Weighted Anderson clusters for the spin-(½, ½, 1, ½) Heisenberg checkerboard ladder

Each cell n ∈ ℤ has spins aₙ, bₙ, cₙ and dₙ of lengths ½, ½, 1 and ½ (ħ = 1), and

H = Σₙ [aₙ·cₙ + bₙ·dₙ + cₙ·aₙ₊₁ + dₙ·bₙ₊₁ + aₙ·bₙ + cₙ·dₙ − aₙ·dₙ − bₙ·cₙ].

Bound the ground-state energy per cell, e, by sharing each coupling among its copies in a finite cluster, equally and then optimally.

Gaps and percentage ranges come from the printed, rounded bounds, and the ranges are rounded outwards (lower ends down, upper ends up).

If the translates of K add up to H, then e is at least K's lowest level. All bounds are verified and rounded outwards. On the consecutive sites c₁, d₁, a₂, b₂, c₂, d₂ (written c₁…d₂), equal shares give

K = a₂·c₂ + b₂·d₂ + c₁·a₂ + d₁·b₂ + a₂·b₂ + (1/2) (c₁·d₁ + c₂·d₂) − a₂·d₂ − b₂·c₂.

The sectors of K begin at −3.306 for total spin 0 (6 multiplets), −4.028 for 1 (13), −3.066 for 2 (11), −1.443 for 3 (5) and 1.5 for 4 (1). So e ≥ −4.028.

On b₁…d₂, equal shares give

K = a₂·c₂ + (1/2) (b₁·d₁ + b₂·d₂ + c₁·d₁ + c₂·d₂) + c₁·a₂ + d₁·b₂ + a₂·b₂ − a₂·d₂ − (1/2) (b₁·c₁ + b₂·c₂).

The sectors of K begin at −3.388 for total spin ½ (19 multiplets), −3.951 for 3/2 (24), −2.929 for 5/2 (16), −1.357 for 7/2 (6) and 1.5 for 9/2 (1). So e ≥ −3.951.

The lowest multiplet has ⟨b₁·d₁⟩ = −0.348 and ⟨b₂·d₂⟩ = −0.345; ⟨c₁·d₁⟩ = −0.68 and ⟨c₂·d₂⟩ = −0.83; ⟨b₁·c₁⟩ = 0.481 and ⟨b₂·c₂⟩ = 0.468. To first order, moving part of a positive coupling to a copy with a higher mean, or of a negative coupling to a copy with a lower mean, raises the level, though the joint optimum need not follow this for every copy. Optimizing and rounding gives

K = a₂·c₂ + 0.7 b₁·d₁ + 0.3 b₂·d₂ + c₁·a₂ + d₁·b₂ + a₂·b₂ + 0.9 c₁·d₁ + 0.1 c₂·d₂ − a₂·d₂ − 0.3 b₁·c₁ − 0.7 b₂·c₂.

The sectors of K begin at −3.445 for total spin ½, −3.925 for 3/2, −3.344 for 5/2, −1.378 for 7/2 and 1.5 for 9/2. So e ≥ −3.925. This cluster's −3.924 in the table below uses the shares before rounding.

Matrix-product states of bond dimension χ give e ≤ −3.512 (χ = 2), −3.772 (χ = 4), −3.801 (χ = 8) and −3.803 (χ = 16 to 48). For 10 of the 23 clusters tried, picked by their results, the table has the lower bound with equal shares, that level's total spin, and the bound with optimized shares. A gap is the distance to −3.803 as a fraction of |e| ≈ 3.803.

cluster | spins | states | equal shares | total spin | gap | optimized | gap | time
c₁…d₂ | 6 | 144 | −4.028 | 1 | 5.9% | −4.028 | 5.9% | 0.03 s
d₁…b₃ | 7 | 192 | −4.257 | 0 | 12% | −4.224 | 11% | 0.06 s
a₁…c₂ | 7 | 288 | −4.001 | 3/2 | 5.2% | −3.925 | 3.2% | 0.09 s
b₁…d₂ | 7 | 288 | −3.951 | 3/2 | 3.9% | −3.924 | 3.2% | 0.07 s
c₁…a₃ | 7 | 288 | −4.122 | ½ | 8.4% | −4.028 | 5.9% | 0.06 s
a₁…d₂ | 8 | 576 | −4.037 | 1 | 6.2% | −3.916 | 3.0% | 0.2 s
c₁…c₃ | 9 | 1728 | −3.937 | 2 | 3.5% | −3.874 | 1.9% | 0.2 s
b₁…c₃ | 10 | 3456 | −3.865 | 5/2 | 1.6% | −3.858 | 1.4% | 0.4 s
b₁…d₃ | 11 | 6912 | −3.883 | 2 | 2.1% | −3.851 | 1.3% | 1 s
a₁…d₃ | 12 | 13824 | −3.934 | 3/2 | 3.4% | −3.847 | 1.2% | 4 s

So −3.847 ≤ e ≤ −3.803. The lower bound comes from the row a₁…d₃, by a separate certificate that is not printed. The cluster d₁…b₃, which cuts b₁·d₁, c₁·a₂, c₁·d₁, a₁·d₁ on the left and a₃·c₃, b₃·d₃, a₃·d₃, b₃·c₃ on the right, leaves an optimized gap of 0.421, which is 3.5 times the 0.121 of b₁…d₂, which cuts a₁·c₁, d₀·b₁, a₁·b₁, a₁·d₁ on the left and c₂·a₃, d₂·b₃ on the right. On c₁…c₃ optimizing gains 0.063. With the rest kept equal, reweighting aₙ·cₙ, cₙ·aₙ₊₁, dₙ·bₙ₊₁, aₙ·bₙ and cₙ·dₙ alone recovers 96% of the unrounded gain; bₙ·cₙ alone, 6% (separate gains need not add up).

On a₁…d₃, the rounded shares below, listed from left to right, prove e ≥ −3.849. This cluster's −3.847 in the table above uses the shares before rounding. At the optimum, some state of the lowest level gives all copies of a term one mean. The means are uncertified.

term | copies' means at equal shares | new shares | common mean at the optimum | trial state
aₙ·cₙ | −0.77, −0.61, −0.66 | 0.1, 0.6, 0.3 | −0.703 | −0.701
bₙ·dₙ | −0.38, −0.33, −0.36 | 0.14, 0.7, 0.16 | −0.370 | −0.370
cₙ·aₙ₊₁ | −0.72, −0.71 | 0.66, 0.34 | −0.629 | −0.599
dₙ·bₙ₊₁ | −0.36, −0.37 | 0.21, 0.79 | −0.311 | −0.291
aₙ·bₙ | −0.44, −0.32, −0.32 | 0.03, 0.58, 0.39 | −0.357 | −0.363
cₙ·dₙ | −0.71, −0.71, −0.84 | 0.22, 0.73, 0.05 | −0.759 | −0.764
aₙ·dₙ | 0.24, 0.21, 0.23 | 0.24, −1.56, 0.32 | 0.236 | 0.233
bₙ·cₙ | 0.48, 0.46, 0.48 | −0.35, −0.14, −0.51 | 0.482 | 0.481

The classical energy is −3, so fluctuations deepen it by 26.7 to 28.3%. Linear spin-wave theory gives −3.7472, above [−3.847, −3.803].

With coupling J on aₙ·dₙ and bₙ·cₙ, the cluster b₁…d₂ has these rounded best shares. The upper bounds use χ ≤ 16.

J | equal-share bound | shares of bₙ·dₙ | cₙ·dₙ | bₙ·cₙ | e ≥ | e ≤
−0.25 | −3.421 | 0.8, 0.2 | 0.9, 0.1 | 0, −0.25 | −3.383 | −3.275
−0.5 | −3.596 | 0.8, 0.2 | 0.9, 0.1 | −0.1, −0.4 | −3.562 | −3.449
−1.5 | −4.311 | 0.7, 0.3 | 0.8, 0.2 | −0.6, −0.9 | −4.289 | −4.162
−2 | −4.675 | 0.7, 0.3 | 0.8, 0.2 | −0.8, −1.2 | −4.656 | −4.526